A moment hierarchy for spins 1/2 on an icosidodecahedron

All 30 sites have spin s = 1/2. H = Σ J Sᵢ·Sⱼ over 60 bonds:
J = 1 on the path 1–2–…–30, 1–3, 1–16, 1–17, 2–8, 2–20, 3–5, 4–14, 4–15, 5–7, 6–12, 6–13, 7–9, 8–20, 9–11, 10–21, 10–22, 11–29, 12–29, 13–27, 14–27, 15–25, 16–25, 17–19, 18–23, 18–24, 19–21, 22–30, 23–30, 24–26, 26–28, 28–30
It has 1.1×10⁹ states and 120 site symmetries. Enclose its ground-state energy E₀.

Bounds are rounded outwards (lower ones down, upper ones up). Gaps and percentages come from the printed bounds.

Luttinger–Tisza. The matrix J has det(x − J) = (x + 2)¹⁰(x + 1)⁴(x − 1)⁴(x − 2)⁵(x − 4)(x² − 2x − 4)³. Its lowest eigenvalue is −2 (10-fold), so J + μ ⪰ 0 for μ = 2. Then H + ½Σ μSᵢ² is a sum of squares, and E₀ ≥ −½Σ μ s(s+1) = −½(30×2×0.75) ≥ −22.500. With s² instead, unentangled states have ⟨H⟩ ≥ −7.500.

Or split H into solvable pieces and their symmetry images, and add up the minima. S(A) sums the spins on the sites A:
  0.5 S(1,2,3)² ≥ 0.5×(1/2)×(3/2) = 0.375 [20 images]
Subtract the squares' s(s+1) terms, 30×0.75 = 22.5. So E₀ ≥ 20×0.375 − 22.5 = −15. Luttinger–Tisza's optimum would make 0.5 S(1,2,3)² ≈ 0.00, below its minimum.

Singlets on 1–16, 2–8, 3–5, 4–14, 6–12, 7–9, 10–22, 11–29, 13–27, 15–25, 17–19, 18–24, 20–21, 23–30, 26–28 give E₀ ≤ −15×0.75 = −11.25.

Matrix-product states of spin 0 keeping 10, 30, 100 and 300 multiplets (37 s) certify E₀ ≤ −12.789, −12.983, −13.097 and −13.220. From below, minimize ⟨H⟩ over moments that obey ⟨O†O⟩ ≥ 0 for O in a growing span of operators, and two commutator conditions that any ground state meets. Quadratics are Sᵢ·Sⱼ, Sᵢ×Sⱼ and the symmetric traceless tensors SᵢᵃSⱼᵇ. Gaps are relative to the best trial energy, −13.220:
  the identity and the 30 spins, which is Luttinger–Tisza with the best μ (8 moments, <0.1 s): E₀ ≥ −22.500, gap 70%
  + quadratics on the 60 bonds (68 moments, 0.2 s): E₀ ≥ −15.001, gap 13%
  + quadratics on 180 pairs within distance 2 (368 moments, 1 s): E₀ ≥ −14.728, gap 11%
  + quadratics on all 435 pairs (771 moments, 12 s): E₀ ≥ −14.471, gap 9.5%
  + ⟨[H, Sᵢ·Sⱼ×Sₖ]⟩ = 0 (771 moments, 9 s): E₀ ≥ −14.463, gap 9.4%
  + ⟨[O†, [H, O]]⟩ ≥ 0 (771 moments, 16 s): E₀ ≥ −14.354, gap 8.6%
  + Sᵢ(Sⱼ·Sₖ) and Sᵢ·Sⱼ×Sₖ on connected sites (1800 moments, 40 s): E₀ ≥ −13.782, gap 4.3%
So −0.4594 ≤ E₀/30 ≤ −0.4406. Entanglement gains at least −7.5 + 13.22 = 5.72, and the enclosure's width, 0.562, is 9.8% of that.

The quadratics gain 8.029 in reaching −14.471. That bound falls to −14.685 (3% of the gain lost) without Sᵢ·Sⱼ, falls to −14.837 (5% of the gain lost) without Sᵢ×Sⱼ and falls to −14.552 (1% of the gain lost) without the tensors.

Uncertified mean ⟨Sᵢ·Sⱼ⟩ in the last relaxation (trial state in brackets):
  distance 1: −0.230 (−0.220) on 60 pairs like 1–2
  distance 2: 0.014 (−0.002) on 60 pairs like 1–4, 0.054 (0.059) on 60 pairs like 1–5
  distance 3: −0.022 (−0.036) on 60 pairs like 1–6, −0.015 (0.001) on 60 pairs like 1–7
  distance 4: 0.007 (−0.002) on 60 pairs like 1–10, 0.011 (0.021) on 60 pairs like 1–11
  distance 5: −0.025 (−0.036) on 15 pairs like 1–29
The pieces' gap of 13% arises as the trial state's unrounded correlations give 0.5 S(1,2,3)² ≈ 0.46 against 0.375.

With ⟨H⟩ at most the trial energy, quadratics and commutators certify that in any ground state ⟨Sᵢ·Sⱼ⟩, averaged over the 60 pairs like 1–4, is in [−0.051, 0.11], which leaves its sign open. Likewise S(S+1) ≤ 14.3, so the total spin is at most 3.